35 spin-polarized electrons in a three-dimensional parabolic dot

N = 35 spin-polarized electrons have H = Σ½(pᵢ² + rᵢ²) + ΣV(rᵢⱼ) on ℝ³, in oscillator units, with V = 1/r for each of 595 pair distances r. This is Hooke's atom with ω = 1 in atomic units. E is the ground-state energy.

Bounds are rounded outwards (lower ones down, upper ones up), and the constants in the Onsager bound in the safe direction. Gaps come from the printed numbers.

Filling shells gives 1 × 1.5 + 3 × 2.5 + 6 × 3.5 + 10 × 4.5 + 15 × 5.5 = 157.5 for V = 0, of which 156 is internal. Keeping fractions x of the internal kinetic energy and y of the trap leaves 156√(xy).

Tangent: convexity in r² gives 1/r ≥ 3/(2 × 3.85) − r²/(2 × 3.85³). Over 595 pairs that uses 35 × 1/3.85³ = 0.61332 of the trap, so E ≥ 1.5 + 156√0.38668 + 892.5/3.85, at least 330.32.

Pairs: give them 0.05 of the kinetic energy and 0.63 of the trap, as 0.1p²/35 + 0.63r²/70 + 1/r each. Its levels are certified to be at least 0.4023 in odd states. So E ≥ 1.5 + 156√(0.95 × 0.37) + 595 × 0.4023 ≥ 333.35. Giving them everything, as Hall and Post do, yields 310.95.

Onsager: centre a countercharge 35 on the centre of mass, ρ = 0, filling a ball of radius 3.75. Its potential is at least 52.5(1 − ρ²/42.1875)/3.75, and its self-energy is 735/3.75. Spreading each electron in a ball of radius 3.75/∛35 costs at most 0.9∛35/3.75. As field energy is positive, ΣV + 0.66371 × ½Σρᵢ² ≥ 1 × (294.000 − 27.477) up to rounding, so E ≥ 1.5 + 156√0.33629 + 266.523, at least 358.48.

From above, take the closed-shell determinant at internal frequency Ω. By relative quanta q, with 1/r in units of √(Ω/2π):
q | pairs | ⟨1/r⟩ | product
1 | 3045/16 | 4/3 | 253.750
3 | 455/2 | 1 | 227.500
5 | 2205/16 | 5/6 | 114.844
7 | 315/8 | 35/48 | 28.711
The sum is 624.805, so the energy is 1.5 + 78(Ω + 1/Ω) + 249.261√Ω, and Ω = 0.57 gives E ≤ 371.00.

Relative to the shift 371.00 − 157.5, the gaps are 19% for the tangent, 18% for pairs and 5.9% for Onsager, so 358.48 ≤ E ≤ 371.00.

For other N:
N | free | tangent point | tangent bound | radius | Onsager | Ω | upper
17 | 61.5 | 3.25 | 106.89 | 3.2 | 112.10 | 0.66 | 117.17
34 | 152 | 3.8 | 315.76 | 3.75 | 342.20 | 0.57 | 354.34
36 | 164 | 3.9 | 345.69 | 3.8 | 375.59 | 0.56 | 388.64
70 | 399 | 4.6 | 999.65 | 4.5 | 1115.19 | 0.48 | 1145.56